Weighted Anderson clusters for a spin-(½, 1, 2) Heisenberg strip with three sites, one triangle and two squares per cell

Each cell n ∈ ℤ has spins aₙ, bₙ and cₙ of lengths ½, 1 and 2 (ħ = 1), and

H = Σₙ [0.25 (aₙ·bₙ + aₙ·cₙ) + aₙ·bₙ₊₁ + bₙ·cₙ + bₙ·aₙ₊₁ + cₙ·aₙ₊₂].

Bound the ground-state energy per cell, e, by sharing each coupling among its copies in a finite cluster, equally and then optimally.

Gaps come from the printed, rounded bounds.

If the translates of K add up to H, then e is at least K's lowest level. All bounds are verified and rounded outwards. On the consecutive sites c₁, a₂, b₂, c₂, a₃, b₃ (written c₁…b₃), equal shares give

K = (1/8) (a₂·b₂ + a₃·b₃) + (1/4) a₂·c₂ + a₂·b₃ + b₂·c₂ + b₂·a₃ + c₁·a₃.

The lowest sectors of K begin at −5.923 for total spin 0 (10 multiplets), −5.914 for 1 (26), −5.830 for 2 (33) and −5.636 for 3 (31). So e ≥ −5.923.

On a₁…a₃, equal shares give

K = (1/8) (a₁·b₁ + a₂·b₂ + a₁·c₁ + a₂·c₂) + a₁·b₂ + (1/2) (b₁·c₁ + b₂·c₂ + b₁·a₂ + b₂·a₃) + c₁·a₃.

The lowest sectors of K begin at −5.701 for total spin ½ (36 multiplets), −5.558 for 3/2 (59), −5.302 for 5/2 (64) and −4.241 for 7/2 (54). So e ≥ −5.701.

The lowest multiplet has ⟨a₁·b₁⟩ = 0.33 and ⟨a₂·b₂⟩ = 0.40; ⟨a₁·c₁⟩ = −0.91 and ⟨a₂·c₂⟩ = −1.23; ⟨b₁·c₁⟩ = −2.79 and ⟨b₂·c₂⟩ = −2.58; ⟨b₁·a₂⟩ = −0.68 and ⟨b₂·a₃⟩ = −0.39. To first order, moving part of a positive coupling to a copy with a higher mean raises the level, though the joint optimum need not follow this for every copy. Optimizing and rounding gives

K = 0.5 a₁·b₁ − 0.25 a₂·b₂ + 0.3 a₁·c₁ − 0.05 a₂·c₂ + a₁·b₂ + 0.2 b₁·c₁ + 0.8 b₂·c₂ + b₂·a₃ + c₁·a₃.

The lowest sectors of K begin at −5.540 for total spin ½, −5.479 for 3/2, −5.191 for 5/2 and −4.720 for 7/2. So e ≥ −5.540. This cluster's −5.531 in the table below uses the shares before rounding.

Matrix-product states of bond dimension χ give e ≤ −4.698 (χ = 2), −5.005 (χ = 4), −5.138 (χ = 8), −5.162 (χ = 16), −5.173 (χ = 32) and −5.17499 (χ = 48). For 6 of the 8 clusters tried, picked by their results, the table has the lower bound with equal shares, that level's total spin, and the bound with optimized shares. A gap is the distance to −5.17499 as a fraction of |e| ≈ 5.17499.

cluster | spins | states | equal shares | total spin | gap | optimized | gap | time
c₁…b₃ | 6 | 900 | −5.923 | 0 | 14% | −5.918 | 14% | 0.03 s
a₁…a₃ | 7 | 1800 | −5.701 | ½ | 10% | −5.531 | 6.9% | 0.1 s
b₁…b₃ | 7 | 2700 | −5.817 | 1 | 12% | −5.815 | 12% | 0.1 s
c₁…c₃ | 7 | 4500 | −5.650 | 2 | 9.2% | −5.566 | 7.6% | 0.3 s
c₁…a₄ | 8 | 9000 | −5.559 | 5/2 | 7.4% | −5.443 | 5.2% | 0.6 s
c₁…b₄ | 9 | 27000 | −5.430 | 7/2 | 4.9% | −5.341 | 3.2% | 2 s

So −5.341 ≤ e ≤ −5.17499. The lower bound comes from the row c₁…b₄, whose shares are listed below. On a₁…a₃ optimizing gains 0.170. With the rest kept equal, reweighting aₙ·bₙ and aₙ·cₙ alone recovers 12% of the unrounded gain; bₙ·cₙ and bₙ·aₙ₊₁ alone, 85% (separate gains need not add up).

On c₁…b₄, the rounded shares below, listed from left to right, prove e ≥ −5.341. At the optimum, some state of the lowest level gives all copies of a term one mean. The means are uncertified.

term | copies' means at equal shares | new shares | common mean at the optimum | trial state
aₙ·bₙ | 0.41, 0.30, 0.28 | 0.29, −0.21, 0.17 | 0.317 | 0.339
aₙ·cₙ | −1.09, −0.80 | 0.07, 0.18 | −0.812 | −0.802
aₙ·bₙ₊₁ | −0.66, −0.63 | 0.44, 0.56 | −0.537 | −0.472
bₙ·cₙ | −2.91, −2.76 | 0.17, 0.83 | −2.861 | −2.818
bₙ·aₙ₊₁ | −0.42, −0.47 | 0.59, 0.41 | −0.472 | −0.487
cₙ·aₙ₊₂ | −1.28, −1.41 | 0.9, 0.1 | −1.348 | −1.283

With coupling J on aₙ·bₙ₊₁, bₙ·cₙ, bₙ·aₙ₊₁ and cₙ·aₙ₊₂, the cluster a₁…a₃ has these rounded best shares. The upper bounds use χ ≤ 16.

J | equal-share bound | shares of aₙ·bₙ | aₙ·cₙ | bₙ·cₙ | bₙ·aₙ₊₁ | e ≥ | e ≤
0.25 | −1.570 | 0.205, 0.045 | 0.235, 0.015 | 0.085, 0.165 | 0, 0.25 | −1.546 | −1.395
0.5 | −2.942 | 0.34, −0.09 | 0.28, −0.03 | 0.12, 0.38 | 0, 0.5 | −2.870 | −2.643
1.5 | −8.465 | 0.6, −0.35 | 0.35, −0.1 | 0.25, 1.25 | 0, 1.5 | −8.207 | −7.687
2 | −11.230 | 0.7, −0.45 | 0.4, −0.15 | 0.3, 1.7 | 0, 2 | −10.876 | −10.213